Weighted clusters for the transverse-field Ising ferromagnet on a bond-depleted square lattice, J = (−1, −1, −1, −1), h = 3

Spins 1/2 with Pauli matrices X, Y, Z sit on an infinite square lattice with 1/4 of its bonds removed. Its 2D cell has six sites (A1, A2, B1, B2, C1, C2), and B2(−1,0) is B2 shifted by (−1,0) cells. Each cell's nine bonds form four symmetry classes:
class 1, J₁ = −1: B1–B2, B1–B2(−1,0) (making chains)
class 2, J₂ = −1: A1–C2, A1–C2(−1,0), A2–C1, A2–C1(1,0) (making chains)
class 3, J₃ = −1: A1–B1, A2–B2(0,1) (making dimers)
class 4, J₄ = −1: A1–A2 (making dimers)
H = Σ J ZᵢZⱼ − h Σ Xᵢ counts each bond once, with h = 3. Bound the ground-state energy per site, e.

Bounds are rounded outwards (lower ones down, upper ones up), and a tiny safety margin can shift even round values. Gaps and percentages come from the printed numbers.

Let z₁, z₂, z₃, z₄ be the means of ⟨ZZ⟩ over each class and x(A), x(B), x(C) those of ⟨X⟩ over each letter's sites. Then e = −(1/3)z₁ − (2/3)z₂ − (1/3)z₃ − (1/6)z₄ − x(A) − x(B) − x(C). A site's X term anticommutes with its half of its bonds, of norm 2 at an A site, 1.5 at a B site and 1 at a C site. Their squares add, so e ≥ −(1/3)√(3² + 2²) − (1/3)√(3² + 1.5²) − (1/3)√(3² + 1²) ≥ −3.3740.

Any state bounds e from above. These repeat a unit along the given cell vectors, perhaps with commuting or disjoint gates on top, so that interval arithmetic can evaluate them on the infinite lattice.
optimized unit | repeated by | e ≤
six unentangled spins | (1,0) (0,1) | −3.0030
six spins with 9 commuting gates exp(−iθSᶻSᶻ), one a bond, in local axes | (1,0) (0,1) | −3.1190
one 14-site and one 10-site cluster | (2,0) (1,2) | −3.0918
one 14-site and one 10-site cluster joined by four 4-site and one 3-site gate | (2,0) (1,2) | −3.1262

For Anderson's cluster bound, spread one cell's total couplings, −2 for z₁, −4 for z₂, −2 for z₃, −1 for z₄, −6 for x(A), −6 for x(B) and −6 for x(C), over the matching terms in a cluster, to make an operator W. Averaged over its symmetry copies, ⟨W⟩ = 6e in the ground state, so e ≥ λ/6 for its lowest eigenvalue λ. The weights can be tuned, and other terms added with weights that cancel over equivalent places, since neither changes that average. These are five of 35 clusters tried with tuned weights, each the best trade-off of bound and simplicity in its size range, except IV, picked as a weaker contrast:
I, A1 with its four neighbours and two further sites: A1, A2, B1, C2, C2(−1,0), B2, B2(−1,0)
II, A1 with its four neighbours and four further sites: A1, A2, B1, C2, C2(−1,0), B2, B2(−1,0), A1(1,0), A1(−1,0)
III, A1 with its four neighbours and six further sites: A1, A2, B1, C2, C2(−1,0), B2, B2(−1,0), A1(1,0), A1(−1,0), A2(0,−1), A2(−1,−1)
IV, B1 with its three neighbours and seven further sites: B1, A1, A2, B2, B2(−1,0), A2(0,−1), A2(−1,−1), C1(0,−1), B2(0,1), C2, C2(−1,0)
V, A1 with its four neighbours and eight further sites: A1, A2, B1, C2, C2(−1,0), B2, B2(−1,0), A1(1,0), A1(−1,0), B1(1,0), B1(−1,0), A2(0,−1), A2(−1,−1)

The table has certified lower bounds on e, with the number of free weights in brackets. The gap is from a row's best bound to the best trial state's energy, relative to that energy's magnitude, 3.1262.
cluster | sites | bonds by class | equal weights | tuned weights | added pair terms | added three-site terms | gap | seconds
I | 7 | 2+2+1+1 | −3.2454 | −3.1620 (2) | none free | none free | 1.1% | 0.2
II | 9 | 2+4+1+1 | −3.2468 | −3.1438 (4) | −3.1436 (9) | −3.1436 (20) | 0.56% | 0.6
III | 11 | 2+4+3+1 | −3.2102 | −3.1414 (6) | −3.1396 (25) | not run | 0.43% | 3
IV | 11 | 2+4+4+1 | −3.2120 | −3.1551 (8) | −3.1523 (29) | not run | 0.83% | 2
V | 13 | 4+4+5+1 | −3.1965 | −3.1380 (9) | −3.1355 (47) | not run | 0.30% | 31
On V, tuned weights close 83% of the gap from −3.1965 and added pair terms 3.6%. The 9 sites of II beat the 11 of IV by 0.0087.

Number the sites of II from 1 to 9. Each row's terms share its weight evenly.
for | terms | equal weight | mean in a ground state of that W | tuned weight
z₁ | 3–6, 3–7 | −2 | 0.289 | −2
z₂ | 1–4, 1–5 | −2 | 0.259 | −3
z₂ | 4–8, 5–9 | −2 | 0.232 | −1
z₃ | 1–3 | −2 | 0.557 | −2
z₄ | 1–2 | −1 | 0.372 | −1
x(A) | 1 | −1.5 | 0.738 | −5.6
x(A) | 2 | −1.5 | 0.925 | −0.3
x(A) | 8, 9 | −3 | 0.970 | −0.1
x(B) | 3 | −2 | 0.779 | −5.2
x(B) | 6, 7 | −4 | 0.954 | −0.8
x(C) | 4, 5 | −6 | 0.942 | −6
Equal weights let x(A) be 0.738 on site 1 but 0.970 on the equivalent site 8. Tuning gives these two terms the weights −5.6 and −0.050, and both means become 0.923 in a mixture of the tuned W's lowest states. With these rounded weights, interval Cholesky factorization proves W ≥ −18.8633, so e ≥ −3.1439. The table's −3.1438 comes from a separate certificate, with the weights tuned to seven decimals.

The best lower bound is the table's entry for V with added pair terms, whose certificate isn't printed. So −3.1355 ≤ e ≤ −3.1262, which is 0.1232 to 0.1325 below the unentangled state's −3.0030. Quantum Monte Carlo on 960 sites at temperature 1/10 gives an uncertified −3.1302 ± 0.0009.
uncertified mean | optimum of cluster V | best trial state | difference × coefficient in e
z₁ | 0.1920 | 0.1683 | 0.0079
z₂ | 0.1986 | 0.1705 | 0.0187
z₃ | 0.1969 | 0.1692 | 0.0092
z₄ | 0.2226 | 0.1755 | 0.0079
x(A) | 0.9290 | 0.9430 | −0.0140
x(B) | 0.9464 | 0.9574 | −0.0110
x(C) | 0.9610 | 0.9705 | −0.0095
The last column adds up to 0.0092, which differs from cluster V's gap of 0.0093 owing to rounding.

Retuning cluster III, without added terms, at other values of h gives these bounds, beside some of its uncertified means:
h | e ≥ | x(A) | x(B) | x(C)
0 | −1.5001 | 0.00 | 0.00 | 0.00
1 | −1.6808 | 0.28 | 0.34 | 0.47
2 | −2.2526 | 0.74 | 0.78 | 0.85
4 | −4.1007 | 0.96 | 0.97 | 0.98
5 | −5.0788 | 0.98 | 0.98 | 0.99
7 | −7.0552 | 0.99 | 0.99 | 0.99
Used as a trial state at another h, the original ground state has energy e + (−(1/3)x(A) − (1/3)x(B) − (1/3)x(C))(h − 3), which can't be below that row's bound. Since e ≤ −3.1262, h = 4 gives (1/3)x(A) + (1/3)x(B) + (1/3)x(C) ≤ (−4.1007 + 3.1262)/(−1) ≤ 0.975 and h = 2 gives (1/3)x(A) + (1/3)x(B) + (1/3)x(C) ≥ (−2.2526 + 3.1262)/1 ≥ 0.873.